Stretching zero-point energy of methyl dithioformate

Consider the 7 bonds of methyl dithioformate (SMILES CSC=S), with the dihedral S–C–S–C near 180°, leaving out all other motion: 1 is C–S (1.629 Å, a = 1.8 Å⁻¹); 2 is C–S (1.740 Å, a = 1.85 Å⁻¹); 3 is C–S (1.828 Å, a = 1.62 Å⁻¹); 4 is C–H (1.104 Å, a = 2 Å⁻¹); 5 and 6 are C–H (1.099 Å, a = 1.94 Å⁻¹); 7 is C–H (1.099 Å, a = 1.92 Å⁻¹). With Δrᵢ a bond's extension and aᵢ its Morse parameter, let xᵢ = aᵢΔrᵢ ∈ ℝ, pᵢ = −i∂/∂xᵢ and yᵢ = 1 − exp(−xᵢ). Wilson's kinetic matrix and B3LYP/def2-SVP force constants, rounded and without couplings under 0.4%, give symmetric matrices g and f. In cm⁻¹, H = p·gp + y·fy, with

p·gp = 6.26p₁² + 6.61p₂² + 5.07p₃² + 72.5p₄² + 68.2(p₅² + p₆²) + 66.8p₇² − 5.4(p₁p₂ + p₁p₄) − 0.67p₂p₃ − 4.1p₂p₄ − 3.2(p₃p₅ + p₃p₆) − 2.4p₃p₇ − 3.7p₅p₆ − 3.4(p₅p₇ + p₆p₇),
y·fy = 49700y₁² + 26300y₂² + 29300y₃² + 32500y₄² + 35900(y₅² + y₆²) + 37000y₇² + 10000y₁y₂ + 2400y₁y₄ + 1100y₂y₃ + 1200y₂y₄ + 360y₃y₄ + 970(y₃y₅ + y₃y₆) + 670y₃y₇.

Bound its lowest eigenvalue E. All claims are about this model, not about experiment.

Bounds, including any figure marked "at least", are rounded outwards (lower ones down, upper ones up); within lower bounds, ε and d·η/2 are rounded up, and the bonds' energies down. The percentages below come from the printed numbers.

Uncoupled, each bond would be a Morse oscillator with energy √(gᵢᵢfᵢᵢ) − gᵢᵢ/4, in all 556.218 + 415.292 + 384.156 + 1516.883 + 2·1547.680 + 1555.432 = 7523.341. Since |2gᵢⱼpᵢpⱼ| ≤ ε(gᵢᵢpᵢ² + gⱼⱼpⱼ²) for ε = |gᵢⱼ|/√(gᵢᵢgⱼⱼ), and likewise for f, paying for the cross terms leaves the shares (0.453, 0.428, 0.702, 0.779, 0.859, 0.859, 0.882) of the gᵢᵢ and (0.831, 0.82, 0.933, 0.943, 0.985, 0.985, 0.989) of the fᵢᵢ. So E ≥ 341.51 + 246.29 + 311.03 + 1301.51 + 2·1424.66 + 1453.59 = 6503.25, and with one quantum in bond 2 the next level is at least 6991.61.

Completing a square with any vector field F(x) gives p·gp ≥ div F − F·g⁻¹F. Take F = N(y − η) for a matrix N with diagonal d, so that div F = Σdᵢ(1 − yᵢ), and put η = f⁻¹d/2. What remains is a quadratic form, and

E ≥ tr N − d·η/2 whenever f − Nᵀg⁻¹N ⪰ 0.

For N = diag(400.4, 278.2, 296.6, 1427.7, 1487, 1487, 1504.1) that matrix has the pivots 17500, 10500, 11400, 503, 2830, 2040, 8.43, and E ≥ 6881 − 63.28. The choice N = √(gf) makes the matrix vanish. Its trace is half the sum of the harmonic frequencies 716.5, 768.6, 1130.8, 3051.2, 3069.0, 3171.6, 3178.2, which before their rounding is at least 7543.00. It has d = (536.79, 391.53, 381.71, 1533.02, 1564.13, 1564.13, 1571.69) and η = (0.00423, 0.00600, 0.00530, 0.0233, 0.0217, 0.0217, 0.0212), whose unrounded values give d·η/2 ≤ 71.79.

From above, take the product of exp(−bᵢ(1 − mᵢ)xᵢ + bᵢyᵢ), with b = (89.1, 63.08, 76.02, 21.17, 22.94, 22.94, 23.53) and means ⟨y⟩ = m = (0.0044, 0.00645, 0.00535, 0.0233, 0.0217, 0.0217, 0.0212). Its energy is 3725.80 (kinetic) + 3726.74 (variances) + 72.07 (m·fm). Ritz's method multiplies it by polynomials in y. Each distance below is to the best opposite bound, 7471.21 or 7471.38, relative to the anharmonic correction 71.79.

method | bound | distance | time
N diagonal | ≥ 6817.72 | 911% | 40 ms
N on bonds that meet (27 entries) | ≥ 7465.4 | 8.3% | 80 ms
N full (49 entries) | ≥ 7471.21 | 0.24% | 20 ms
degree 0 (1 function) | ≤ 7524.7 | 75% | 60 ms
degree 2 (36 functions) | ≤ 7474.4 | 4.4% | 60 ms
degree 4 (330 functions) | ≤ 7471.56 | 0.49% | 70 ms
degree 6 (1716 functions) | ≤ 7471.39 | 0.25% | 100 ms
degree 8 (6435 functions) | ≤ 7471.38 | 0.24% | 400 ms

Temple's inequality cannot start, since 6991.61 is 480 below the trial energy. So 7471.21 ≤ E ≤ 7471.38 for methyl dithioformate, and the uncoupled value is too high by at least 51.

Forcing some entries of N to zero, and maximizing its trace again, shows what the 5 kinds of pair with the largest |NᵢⱼNⱼᵢ| are worth; the loss is the fall in the lower bound. Couplings are relative to the geometric mean of the diagonal, and the correlation of the y's is the Ritz state's.

pairs | bonds | in g | in f | correlation | loss
(1,2) | C–S, C–S | −0.420 | 0.138 | −0.287 | 150
(1,4) | C–S, C–H | −0.127 | 0.030 | −0.069 | 77
(2,4) | C–S, C–H | −0.094 | 0.021 | −0.047 | 50
(5,6) | C–H, C–H | −0.027 | 0 | −0.013 | 42
(5,7) (6,7) | C–H, C–H | −0.025 | 0 | −0.013 | 55

For other masses, recalculate the full N, and the Ritz value at degree 8 with b and m adapted to the new g. A deuteron on bond 4 makes g₄₄ = 39.07 and 7065.63 ≤ E ≤ 7065.82. A deuteron on bond 5 makes g₅₅ = 36.75 and 7061.58 ≤ E ≤ 7061.76. A deuteron on bond 7 makes g₇₇ = 35.99 and 7059.82 ≤ E ≤ 7060.00. In this model deuterium therefore prefers bond 7 (C–H), by at least 1.5 cm⁻¹.

Gaps and ratios use the printed bounds unless stated. Intermediate decimals and uncertified values are each rounded from full precision. The final lower bound is that of the full N, kept to eight decimals.